Checking a proposed bound for eight Majorana fermions with eight couplings

The γᵢ are Hermitian, with γᵢγⱼ + γⱼγᵢ = 2δᵢⱼ, and act on 16 states, of both fermion parities. A string is a Hermitian product such as iγ₁γ₂, and squares to 1. A bound on the lowest eigenvalue E₀ is claimed by adding the numbered lines. Is the proof sound, and is the claim true?
  (a) H = 4iγ₄γ₅ + 2γ₁γ₂γ₃γ₈ + γ₁γ₂γ₄γ₅ + γ₁γ₂γ₄γ₆ − 4γ₁γ₂γ₇γ₈ + 3γ₁γ₃γ₅γ₈ + γ₁γ₅γ₆γ₈ − 3γ₂γ₄γ₆γ₇
    (1) 4iγ₄γ₅ + γ₁γ₂γ₄γ₆ − 3γ₂γ₄γ₆γ₇ + 3γ₁γ₃γ₅γ₈ ≥ −√35, as these anticommute
    (2) γ₁γ₂γ₄γ₅ ≥ −1
    (3) 2γ₁γ₂γ₃γ₈ − 4γ₁γ₂γ₇γ₈ ≥ −2√5, as these anticommute
    (4) γ₁γ₅γ₆γ₈ ≥ −1
    Claim: E₀ ≥ −2 − 2√5 − √35
  (b) H = −iγ₄γ₅ + γ₁γ₂γ₃γ₈ + γ₁γ₂γ₄γ₅ + γ₁γ₂γ₄γ₆ + γ₁γ₂γ₇γ₈ + γ₁γ₃γ₅γ₈ + γ₁γ₅γ₆γ₈ + γ₂γ₄γ₆γ₇
    (1) −iγ₄γ₅ + γ₁γ₂γ₄γ₆ + γ₂γ₄γ₆γ₇ + γ₁γ₃γ₅γ₈ ≥ −2, as these anticommute
    (2) γ₁γ₂γ₄γ₅ ≥ −1
    (3) γ₁γ₂γ₃γ₈ + γ₁γ₂γ₇γ₈ ≥ −√2, as these anticommute
    (4) γ₁γ₅γ₆γ₈ ≥ −1
    Claim: E₀ ≥ −4 − √2

Proved bounds are rounded outwards (lower ones down, upper ones up). Percentages come from the rounded numbers as printed.

(a) Line by line:
(1) γ₂γ₄γ₆γ₇ and γ₁γ₃γ₅γ₈ commute, and leave the cross term 2(−3γ₂γ₄γ₆γ₇)(3γ₁γ₃γ₅γ₈) = 18γ₁γ₂γ₃γ₄γ₅γ₆γ₇γ₈. The square is 35 + 18γ₁γ₂γ₃γ₄γ₅γ₆γ₇γ₈, so the minimum is −√53, not −√35.
(2) (γ₁γ₂γ₄γ₅)² = 1, so the minimum is −1.
(3) (2γ₁γ₂γ₃γ₈ − 4γ₁γ₂γ₇γ₈)² = 20, so the minimum is −2√5.
(4) (γ₁γ₅γ₆γ₈)² = 1, so the minimum is −1.
The left sides add up to H. With line (1) corrected, the argument proves only E₀ ≥ −√53 − 1 − 2√5 − 1 = −2 − 2√5 − √53 ≥ −13.7523, against the claimed −2 − 2√5 − √35 ≈ −12.3882.

For an upper bound, start from the state with γ₁γ₂γ₄γ₅ = γ₁γ₃γ₅γ₈ = −1, γ₂γ₄γ₆γ₇ = γ₁γ₂γ₇γ₈ = 1. With c = cos θ and s = sin θ, U = exp(iθG/2) has U†PU = cP + i·sPG if P anticommutes with G. Apply U in turn for
  G = γ₁γ₃γ₄γ₈, c₁ = 4/5, s₁ = 3/5
  G = iγ₃γ₇, c₂ = 40/41, s₂ = 9/41
Only products of the fixed strings have nonzero means in the starting state, so ⟨iγ₄γ₅⟩ = −s₁ = −3/5, ⟨γ₁γ₂γ₃γ₈⟩ = −s₂ = −9/41, ⟨γ₁γ₂γ₄γ₅⟩ = −1, ⟨γ₁γ₂γ₄γ₆⟩ = ⟨γ₁γ₅γ₆γ₈⟩ = 0, ⟨γ₁γ₂γ₇γ₈⟩ = c₂ = 40/41, ⟨γ₁γ₃γ₅γ₈⟩ = −c₁c₂ = −32/41, ⟨γ₂γ₄γ₆γ₇⟩ = c₁c₂ = 32/41. This gives ⟨H⟩ = 4·(−3/5) + 2·(−9/41) − 1 − 4·(40/41) + 3·(−32/41) − 3·(32/41) = −2547/205 ≤ −12.4243. That is below the claimed bound, so the claim is false.

Hence −13.7523 ≤ E₀ ≤ −12.4243, a gap of 11% of the trial energy's depth below the spectrum's mean (at 0). Numerically (uncertified) E₀ ≈ −12.6267, so the lower bound has 85% of the slack.

(b) Line by line:
(1) γ₂γ₄γ₆γ₇ and γ₁γ₃γ₅γ₈ commute, and leave the cross term 2(γ₂γ₄γ₆γ₇)(γ₁γ₃γ₅γ₈) = −2γ₁γ₂γ₃γ₄γ₅γ₆γ₇γ₈. The square is 4 − 2γ₁γ₂γ₃γ₄γ₅γ₆γ₇γ₈, so the minimum is −√6, not −2.
(2) (γ₁γ₂γ₄γ₅)² = 1, so the minimum is −1.
(3) (γ₁γ₂γ₃γ₈ + γ₁γ₂γ₇γ₈)² = 2, so the minimum is −√2.
(4) (γ₁γ₅γ₆γ₈)² = 1, so the minimum is −1.
The left sides add up to H. With line (1) corrected, the argument proves only E₀ ≥ −√6 − 1 − √2 − 1 = −2 − √2 − √6 ≥ −5.8638, against the claimed −4 − √2 ≈ −5.4142.

For an upper bound, start from the uniform mixture with γ₁γ₂γ₄γ₆ = γ₁γ₅γ₆γ₈ = γ₁γ₂γ₇γ₈ = −1. Apply U in turn for
  G = iγ₅γ₆, c₁ = 21/29, s₁ = −20/29
  G = iγ₃γ₇, c₂ = 21/29, s₂ = −20/29
  G = γ₁γ₄γ₆γ₈, c₃ = 15/17, s₃ = −8/17
  G = iγ₃γ₆, c₄ = 12/13, s₄ = 5/13
Then ⟨iγ₄γ₅⟩ = −s₃ = 8/17, ⟨γ₁γ₂γ₃γ₈⟩ = s₂c₄ = −240/377, ⟨γ₁γ₂γ₄γ₅⟩ = s₁ = −20/29, ⟨γ₁γ₂γ₄γ₆⟩ = −c₁c₃c₄ = −3780/6409, ⟨γ₁γ₂γ₇γ₈⟩ = −c₂ = −21/29, ⟨γ₁γ₃γ₅γ₈⟩ = −c₃s₄ = −75/221, ⟨γ₁γ₅γ₆γ₈⟩ = −c₃c₄ = −180/221, ⟨γ₂γ₄γ₆γ₇⟩ = 0. This gives ⟨H⟩ = −8/17 − 240/377 − 20/29 − 3780/6409 − 21/29 − 75/221 − 180/221 ≤ −4.2646. That does not contradict the claim.

On any set of mutually anticommuting strings P, Σ⟨P⟩² ≤ 1, because the operator Σ⟨P⟩P has the mean Σ⟨P⟩² and squares to that same number. These inequalities can be added with weights. The weighted sets
  5 × {γ₁γ₂γ₄γ₅, γ₁γ₂γ₄γ₆}
  3 × {iγ₄γ₅, γ₁γ₂γ₄γ₆, γ₂γ₄γ₆γ₇}
  1 × {γ₁γ₂γ₃γ₈, γ₂γ₄γ₆γ₇}
  6 × {iγ₄γ₅, γ₁γ₃γ₅γ₈, γ₁γ₅γ₆γ₈}
  2 × {iγ₄γ₅, γ₁γ₅γ₆γ₈, γ₂γ₄γ₆γ₇}
  6 × {γ₁γ₂γ₃γ₈, γ₁γ₂γ₇γ₈}
add up to 11⟨iγ₄γ₅⟩² + 7⟨γ₁γ₂γ₃γ₈⟩² + 5⟨γ₁γ₂γ₄γ₅⟩² + 8⟨γ₁γ₂γ₄γ₆⟩² + 6⟨γ₁γ₂γ₇γ₈⟩² + 6⟨γ₁γ₃γ₅γ₈⟩² + 8⟨γ₁γ₅γ₆γ₈⟩² + 6⟨γ₂γ₄γ₆γ₇⟩² ≤ 23. By Cauchy–Schwarz, with each squared coupling divided by its coefficient in that sum,
  ⟨H⟩² ≤ 23·(1/11 + 1/7 + 1/5 + 1/8 + 1/6 + 1/6 + 1/8 + 1/6) = 41929/1540,
so E₀ ≥ −5.2180. The claim is true, though its proof was not sound.

Hence −5.2180 ≤ E₀ ≤ −4.2646, a gap of 22% of the trial energy's depth below the spectrum's mean (at 0). Numerically E₀ ≈ −4.9106, so the upper bound has 68% of the slack.